Quantum Max Cut on a bipartite graph with 10 vertices and 14 edges

On 10 qubits, hᵢⱼ = (1 − SWAPᵢⱼ)/2 projects on a singlet. Bound the top eigenvalue λ of Σ hᵢⱼ over the 14 edges 1–2, 1–6, 2–3, 2–8, 3–4, 3–9, 4–5, 4–7, 5–6, 6–7, 6–8, 6–10, 8–9, 9–10.

Bounds are rounded outwards (lower ones down, upper ones up). Percentages come from the printed bounds, and the share of λ that the cut achieves is rounded down.

Any state's score bounds λ from below. A maximum cut, {1,3,5,7,8,10} | {2,4,6,9}, takes every edge, and scores 14/2 as a product state. Singlets on the matching 2–8, 4–7, 5–6, 9–10 leave 1/4 on the other edges, and score 4 + 10/4 = 6.5.

From above, a star of d edges has Σh ≤ (d+1)/2, so the positive parts of 2⟨h⟩ − 1 form a fractional matching. Its dual, yᵢ + yⱼ ≥ 1 with y = 1 on {2,4,6,9} (0 elsewhere), gives λ ≤ (14 + 4)/2 = 9.

Squares of Hermitian operators are nonnegative, and expand by h² = h and {hᵢⱼ, hᵢₖ} = (hᵢⱼ + hᵢₖ − hⱼₖ)/2. Images are under the 4 symmetries generated by (1 10)(2 9) and (5 7).
  (2 − (h₁,₂ + h₂,₃ + h₂,₈))² = 4 − 2(h₁,₂ + h₂,₃ + h₂,₈) − 0.5(h₁,₃ + h₁,₈ + h₃,₈), weight 3, 2 images
  (2 − (h₃,₄ + h₄,₅ + h₄,₇))² = 4 − 2(h₃,₄ + h₄,₅ + h₄,₇) − 0.5(h₃,₅ + h₃,₇ + h₅,₇), weight 3
  (3 − (h₁,₆ + h₅,₆ + h₆,₇ + h₆,₈ + h₆,₁₀))² = 9 − 3(h₁,₆ + h₅,₆ + h₆,₇ + h₆,₈ + h₆,₁₀) − 0.5(h₁,₅ + h₁,₇ + h₁,₈ + h₁,₁₀ + h₅,₇ + h₅,₈ + h₅,₁₀ + h₇,₈ + h₇,₁₀ + h₈,₁₀), weight 2
The weighted sum is ≥ 0, with constant 2×3×4 + 3×4 + 2×9 = 54. Dropping non-edges, each coefficient of −h should reach 6:
  1–2, 9–10: 3×2 = 6
  1–6, 6–10: 2×3 = 6
  2–3, 3–9: 3×2 = 6
  2–8, 8–9: 3×2 = 6
  3–4: 3×2 = 6
  4–5, 4–7: 3×2 = 6
  5–6, 6–7: 2×3 = 6
  6–8: 2×3 = 6
So λ ≤ 54/6 = 9.

Diagonalization certifies 8.74614 ≤ λ ≤ 8.74615. Measured from the lower end, the stars are 2.9% off and these squares 2.9%. At level k of a hierarchy, a semidefinite program finds the best sum of squares of degree-k polynomials in Paulis or swaps:
  Pauli level 1 (25 moments): λ ≤ 14.0001, 60% off
  swap level 1 (269 moments): λ ≤ 8.8101, 0.73% off
  Pauli level 2 (269 moments, 0.2 s): λ ≤ 8.7755, 0.34% off
  swap level 1 plus products of two edges (713 moments, 1 s): λ ≤ 8.74630, 0.0018% off

Uncertified ⟨h⟩ at swap level 1 (in brackets, the top eigenstate), for one edge of each symmetry class: 0.69 (0.69) on 1–2, 0.59 (0.59) on 1–6, 0.63 (0.62) on 2–3, 0.64 (0.64) on 2–8, 0.60 (0.57) on 3–4, 0.68 (0.69) on 4–5, 0.59 (0.59) on 5–6, 0.57 (0.57) on 6–8.

Total spin 5 scores 0. For each lower total spin S, the top eigenvalue, and its bound from swap level 1 with ⟨hS²⟩ = S(S+1)⟨h⟩ imposed:
  S = 4, irrep [9,1], dimension 10 − 1 = 9: 3.262; bound 3.263
  S = 3, irrep [8,2], dimension 45 − 10 = 35: 5.779; bound 5.881
  S = 2, irrep [7,3], dimension 120 − 45 = 75: 7.518; bound 7.703
  S = 1, irrep [6,4], dimension 210 − 120 = 90: 8.746; bound 8.798
  S = 0, irrep [5,5], dimension 252 − 210 = 42: 7.952; bound 8.093
Only S = 1 has a bound reaching λ.

By the printed squares alone, the cut achieves 7/9 ≥ 77.7% of λ.